Completing the square for an oscillator with a non-polynomial term in three dimensions

(a) A particle in three dimensions has H = −∇² + V with V = r²/2 − 10/(1 + r²) − 6/(1 + r²)² (ħ²/2m = 1). E₀ is its lowest energy. Bound E₀ from below by factorizing H, and from above by a trial state.
(b) As in (a), with V = 2r² − 10/(1 + r²) − 6/(1 + r²)².

Bounds are rounded outwards (lower ones down, upper ones up). Gaps, and the percentages by which bounds miss, come from the rounded numbers as printed.

(a) The ground state has no node, so work among radial states. Here ∇²ψ = ψ″ + 2ψ′/r, with weight r². Put y = 1/(1 + r²) ∈ (0, 1], so that y′ = −2ry², r² = 1/y − 1 and V = 1/(2y) − 1/2 − 10y − 6y².

For real W(r), integrating ‖ψ′ + Wψ‖² by parts gives H = A†A + U, with A = d/dr + W and U = V + div W − W², where div W = W′ + 2W/r. As A†A ≥ 0, E₀ ≥ inf U, and a number lies under U if the difference can be written with no negative term.

With W = ary, U = 1/(2y) − 1/2 + (−a² + a − 10)y + (a² + 2a − 6)y², and inf U is largest near a = 3.76. For W = 4ry,
  div W = 4y + 8y² and W² = 16y − 16y²
  U = 1/(2y) − 1/2 − 22y + 18y²
  y(U + 13/2) = 1/2 + 6y − 22y² + 18y³ = 18y(y − 2/3)² + 2(y − 1/2)² ≥ 0
so E₀ ≥ −13/2 = −6.5.

With W = r(ay + by²), U = 1/(2y) − 1/2 + (−a² + a − 10)y + (a² − 2ab + 2a − b − 6)y² + (2ab − b² + 4b)y³ + b²y⁴, and inf U is largest near a = 5.16 and b = −1.79. For W = r(5y − 8y²/5),
  div W = 5y + 58y²/5 − 32y³/5 and W² = 25y − 41y² + 464y³/25 − 64y⁴/25
  U = 1/(2y) − 1/2 − 30y + 233y²/5 − 624y³/25 + 64y⁴/25
  y(U + 383/64) = 1/2 + 351y/64 − 30y² + 233y³/5 − 624y⁴/25 + 64y⁵/25 = (y − 5/8)²[(1 − y)[y(96/5 − 64y/25) + 4/5] + 57/160] + (11/32)(y − 3/8)² ≥ 0
so E₀ ≥ −383/64 > −5.985.

With W = r(a + by + ky²), U = (1/2 − a²)/y + a² − 2ab + 3a − 1/2 + (2ab − 2ak − b² + b − 10)y + (2ak + b² − 2bk + 2b − k − 6)y² + (2bk − k² + 4k)y³ + k²y⁴, and inf U is largest near a = 0.707, b = 3.52 and k = −0.799. For W = r(7/10 + 88y/25 − 4y²/5),
  div W = 21/10 + 88y/25 + 196y²/25 − 16y³/5 and W² = 49/(100y) + 2219/500 + 3964y/625 − 10564y²/625 + 784y³/125 − 16y⁴/25
  U = 1/(100y) − 1419/500 − 8014y/625 + 11714y²/625 − 1184y³/125 + 16y⁴/25
  y(U + 287/50) = 1/100 + 1451y/500 − 8014y²/625 + 11714y³/625 − 1184y⁴/125 + 16y⁵/25 = (1 − y)[y(y − 3/5)²(1008/125 − 16y/25) + y(28/3125 − 2y/625) + 1/100] ≥ 0
so E₀ ≥ −287/50 = −5.74.

Upper bound. The mean energy of any trial state is at least E₀. The state ψ = y^a has ⟨yⁿ⁺¹⟩/⟨yⁿ⟩ = (4a + 2n − 3)/(2(2a + n)), and kinetic energy 3a(4a − 3)/(2(2a + 1)). So ⟨H⟩ = 3a(4a − 3)/(2(2a + 1)) + (2a − 1)/(4a − 5) − 1/2 − 5(4a − 3)/(2a) − 3(4a − 1)(4a − 3)/(4a(2a + 1)), which has a minimum near a = 2.30, and a = 5/2 gives E₀ ≤ 35/8 + 4/5 − 1/2 − 7 − 63/20 = −219/40 = −5.475.

A more flexible state does better. Take ψ = (1 − 2y/3)φ with φ = y³, so that ψ′/φ = r(16y²/3 − 6y). Averaging over the normalized φ², ⟨yⁿ⁺¹⟩/⟨yⁿ⟩ = (2n + 9)/(2(n + 6)), so ⟨1/y⟩ = 10/7, ⟨y⟩ = 3/4, ⟨y²⟩ = 33/56, ⟨y³⟩ = 429/896 and ⟨y⁴⟩ = 715/1792. Then
  norm = ⟨1 − 4y/3 + 4y²/9⟩ = 1 − 1 + 11/42 = 11/42
  kinetic = ⟨36y − 100y² + 832y³/9 − 256y⁴/9⟩ = 27 − 825/14 + 1859/42 − 715/63 = 62/63
  potential = ⟨1/(2y) − 7/6 − 82y/9 + 64y²/9 + 32y³/9 − 8y⁴/3⟩ = 5/7 − 7/6 − 41/6 + 88/21 + 143/84 − 715/672 = −1651/672
and E₀ ≤ (62/63 − 1651/672)/(11/42) = −2969/528 < −5.623.

So −5.740 ≤ E₀ ≤ −5.623, a gap of 1.1% of the zero-point energy (10.3). Numerically (uncertified) E₀ ≈ −5.6535. On the same scale the lower bounds −6.500, −5.985 and −5.740 miss it by 8.2%, 3.2% and 0.84%, and the upper bounds −5.475 and −5.623 by 1.7% and 0.30%. In the numerical state, and for the last W, ⟨A†A⟩ makes up 3% of E₀ + 287/50 and ⟨U + 287/50⟩ the other 97%.

(b) Put y = 1/(1 + r²) ∈ (0, 1], so that y′ = −2ry², r² = 1/y − 1 and V = 2/y − 2 − 10y − 6y².

With W = ary, U = 2/y − 2 + (−a² + a − 10)y + (a² + 2a − 6)y², and inf U is largest near a = 4.09. For W = 4ry,
  div W = 4y + 8y² and W² = 16y − 16y²
  U = 2/y − 2 − 22y + 18y²
  y(U + 29/5) = 2 + 19y/5 − 22y² + 18y³ = (y − 7/10)²(37/20 + 18y) + (27/20)(y − 9/10)² ≥ 0
so E₀ ≥ −29/5 = −5.8.

With W = r(a + by), U = (2 − a²)/y + a² − 2ab + 3a − 2 + (2ab − b² + b − 10)y + (b² + 2b − 6)y², and inf U is largest near a = 1.41 and b = 2.40. For W = r(7/5 + 12y/5),
  div W = 21/5 + 12y/5 + 24y²/5 and W² = 49/(25y) + 119/25 − 24y/25 − 144y²/25
  U = 1/(25y) − 64/25 − 166y/25 + 114y²/25
  y(U + 79/16) = 1/25 + 951y/400 − 166y²/25 + 114y³/25 = (114/25)y(y − 83/114)² + (1/25 − 181y/4560) ≥ 0
so E₀ ≥ −79/16 > −4.938.

With W = r(a + by + ky²), U = (2 − a²)/y + a² − 2ab + 3a − 2 + (2ab − 2ak − b² + b − 10)y + (2ak + b² − 2bk + 2b − k − 6)y² + (2bk − k² + 4k)y³ + k²y⁴, and inf U is largest near a = 1.41, b = 2.71 and k = −0.394. For W = r(141/100 + 68y/25 − 2y²/5),
  div W = 423/100 + 68y/25 + 146y²/25 − 8y³/5 and W² = 19881/(10000y) + 56823/10000 − 7y/5 − 5279y²/625 + 292y³/125 − 4y⁴/25
  U = 119/(10000y) − 34523/10000 − 147y/25 + 5179y²/625 − 492y³/125 + 4y⁴/25
  y(U + 481/100) = 119/10000 + 13577y/10000 − 147y²/25 + 5179y³/625 − 492y⁴/125 + 4y⁵/25 = (1 − y)[(y − 5/8)²[y(447/125 − 4y/25) + 221/10000] + 2091/640000 + 7y/20000] ≥ 0
so E₀ ≥ −481/100 = −4.81.

Upper bound. The state ψ = y^a has ⟨yⁿ⁺¹⟩/⟨yⁿ⟩ = (4a + 2n − 3)/(2(2a + n)), and kinetic energy 3a(4a − 3)/(2(2a + 1)). So ⟨H⟩ = 3a(4a − 3)/(2(2a + 1)) + 4(2a − 1)/(4a − 5) − 2 − 5(4a − 3)/(2a) − 3(4a − 1)(4a − 3)/(4a(2a + 1)), which has a minimum near a = 2.59, and a = 5/2 gives E₀ ≤ 35/8 + 16/5 − 2 − 7 − 63/20 = −183/40 = −4.575.

A more flexible state does better. Take ψ = (1 − 5y/8)φ with φ = y^(13/4), so that ψ′/φ = r(85y²/16 − 13y/2). Averaging over the normalized φ², ⟨yⁿ⁺¹⟩/⟨yⁿ⟩ = 2(n + 5)/(2n + 13), so ⟨1/y⟩ = 11/8, ⟨y⟩ = 10/13, ⟨y²⟩ = 8/13, ⟨y³⟩ = 112/221 and ⟨y⁴⟩ = 1792/4199. Then
  norm = ⟨1 − 5y/4 + 25y²/64⟩ = 1 − 25/26 + 25/104 = 29/104
  kinetic = ⟨169y/4 − 1781y²/16 + 24905y³/256 − 7225y⁴/256⟩ = 65/2 − 137/2 + 10255/208 − 2975/247 = 4973/3952
  potential = ⟨2/y − 9/2 − 215y/32 + 183y²/32 + 115y³/32 − 75y⁴/32⟩ = 11/4 − 9/2 − 1075/208 + 183/52 + 805/442 − 4200/4199 = −173201/67184
and E₀ ≤ (4973/3952 − 173201/67184)/(29/104) = −44330/9367 < −4.732.

So −4.810 ≤ E₀ ≤ −4.732, a gap of 0.70% of the zero-point energy (11.2). Numerically (uncertified) E₀ ≈ −4.7811. On the same scale the lower bounds −5.800, −4.938 and −4.810 miss it by 9.1%, 1.4% and 0.26%, and the upper bounds −4.575 and −4.732 by 1.8% and 0.44%. In the numerical state, and for the last W, ⟨A†A⟩ makes up 1% of E₀ + 481/100 and ⟨U + 481/100⟩ the other 99%.